A sum of squares for a multi-spin Ising model in a transverse field on an infinite two-leg ladder

Each site has a spin ½ with Pauli matrices X, Y, Z, and a string is a product of these. H is the sum of h over all shifts of the site numbers by multiples of 2. Enclose the ground-state energy per cell, e₀, for
  h = 4Z₁Z₂Z₃Z₄ − 3X₁ − 3X₂

Giving each term its own lowest eigenvalue, e₀ ≥ −10. The aim is to write the energy as a constant plus squares A†A, whose means cannot be negative. H is unchanged by shifts. Average the ground state over them, and write ≃ between operators that then have equal means. In A†A, two strings with real coefficients leave a cross term only if they commute, and a relative factor i reverses that. Take
  A₁ = 8 − X₁ + 8Z₃Z₄Z₅Z₆ − 4X₅ − 2iY₃Z₄Z₅Z₆ − 4iZ₃Y₄Z₅Z₆
    A₁†A₁ = 165 − 16X₁ + 128Z₃Z₄Z₅Z₆ − 64X₅ − 16X₁Z₃Z₄Z₅Z₆ + 8X₁X₅ − 32X₃ − 64X₄ + 16Y₃Z₄Y₅Z₆ + 32Z₃Y₄Y₅Z₆ + 16X₃X₄ ≃ 165 − 112X₁ + 128Z₁Z₂Z₃Z₄ − 16X₁Z₃Z₄Z₅Z₆ + 8X₁X₅ − 64X₂ + 16Y₁Z₂Y₃Z₄ + 32Z₁Y₂Y₃Z₄ + 16X₁X₂
  A₂ = 7Z₃Z₄Z₅Z₆ + 2X₅ + iY₁Z₂Z₃Z₄ − 2iY₃Z₄Z₅Z₆ − 4iZ₃Y₄Z₅Z₆ + 4Z₁Z₂Z₅Z₆
    A₂†A₂ = 90 − 28X₃ − 56X₄ + 56Z₁Z₂Z₃Z₄ − 8Y₃Z₄Y₅Z₆ − 16Z₃Y₄Y₅Z₆ + 8X₁Z₃Z₄Z₅Z₆ + 16X₃X₄ ≃ 90 − 28X₁ − 56X₂ + 56Z₁Z₂Z₃Z₄ − 8Y₁Z₂Y₃Z₄ − 16Z₁Y₂Y₃Z₄ + 8X₁Z₃Z₄Z₅Z₆ + 16X₁X₂
Let W = A₁†A₁ + 2A₂†A₂, and compare it with the energy term by term:
operator | coefficient in W | in 60h
Z₁Z₂Z₃Z₄ | 128 + 2·56 = 240 | 240
X₁ | −112 + 2·(−28) = −168 | −180
X₂ | −64 + 2·(−56) = −176 | −180
X₁Z₃Z₄Z₅Z₆ | −16 + 2·8 = 0 | 0
X₁X₅ | 8 | 0
Y₁Z₂Y₃Z₄ | 16 + 2·(−8) = 0 | 0
Z₁Y₂Y₃Z₄ | 32 + 2·(−16) = 0 | 0
X₁X₂ | 16 + 2·16 = 48 | 0
1 | 165 + 2·90 = 345 | 0
So 60h ≃ W − 345 − 12X₁ − 4X₂ − 8X₁X₅ − 48X₁X₂. As ⟨W⟩ ≥ 0 and no string's mean exceeds 1 in size, e₀ ≥ (−345 − 12 − 4 − 8 − 48)/60 = −6.95.

For an upper bound, start from the state with X₁ = X₂ = X₃ = X₄ = 1, repeated every four sites. With c = cos θ and s = sin θ, U = exp(iθG/2) has U†PU = cP + i·sPG if P anticommutes with G. Apply U, with all its repeats, in turn for
  G = Y₁Z₂Z₃Z₄, c₁ = 24/25, s₁ = −7/25
  G = Z₃Z₄Z₅Y₆, c₂ = 24/25, s₂ = −7/25
Only products of the fixed strings have nonzero means in the starting state, so ⟨Z₁Z₂Z₃Z₄⟩ = s₁c₂ = −168/625, ⟨X₁⟩ = ⟨X₂⟩ = ⟨X₃⟩ = ⟨X₄⟩ = c₁c₂ = 576/625, ⟨Z₃Z₄Z₅Z₆⟩ = c₁s₂ = −168/625. The terms of h and of its shift by 2 give e₀ ≤ [4·(−168/625) − 3·(576/625) − 3·(576/625) + 4·(−168/625) − 3·(576/625) − 3·(576/625)]/2 = −6.6048.

Hence −6.95 ≤ e₀ ≤ −6.6048, a gap of 5.2% of the trial energy's depth below the spectrum's mean (at 0). A ring of 12 sites gives −6.705 (uncertified). Of the unrounded lower bound's slack in that ring, in shares rounded to add up, the squares in turn hold 27%, 45%, and the leftover terms 28%.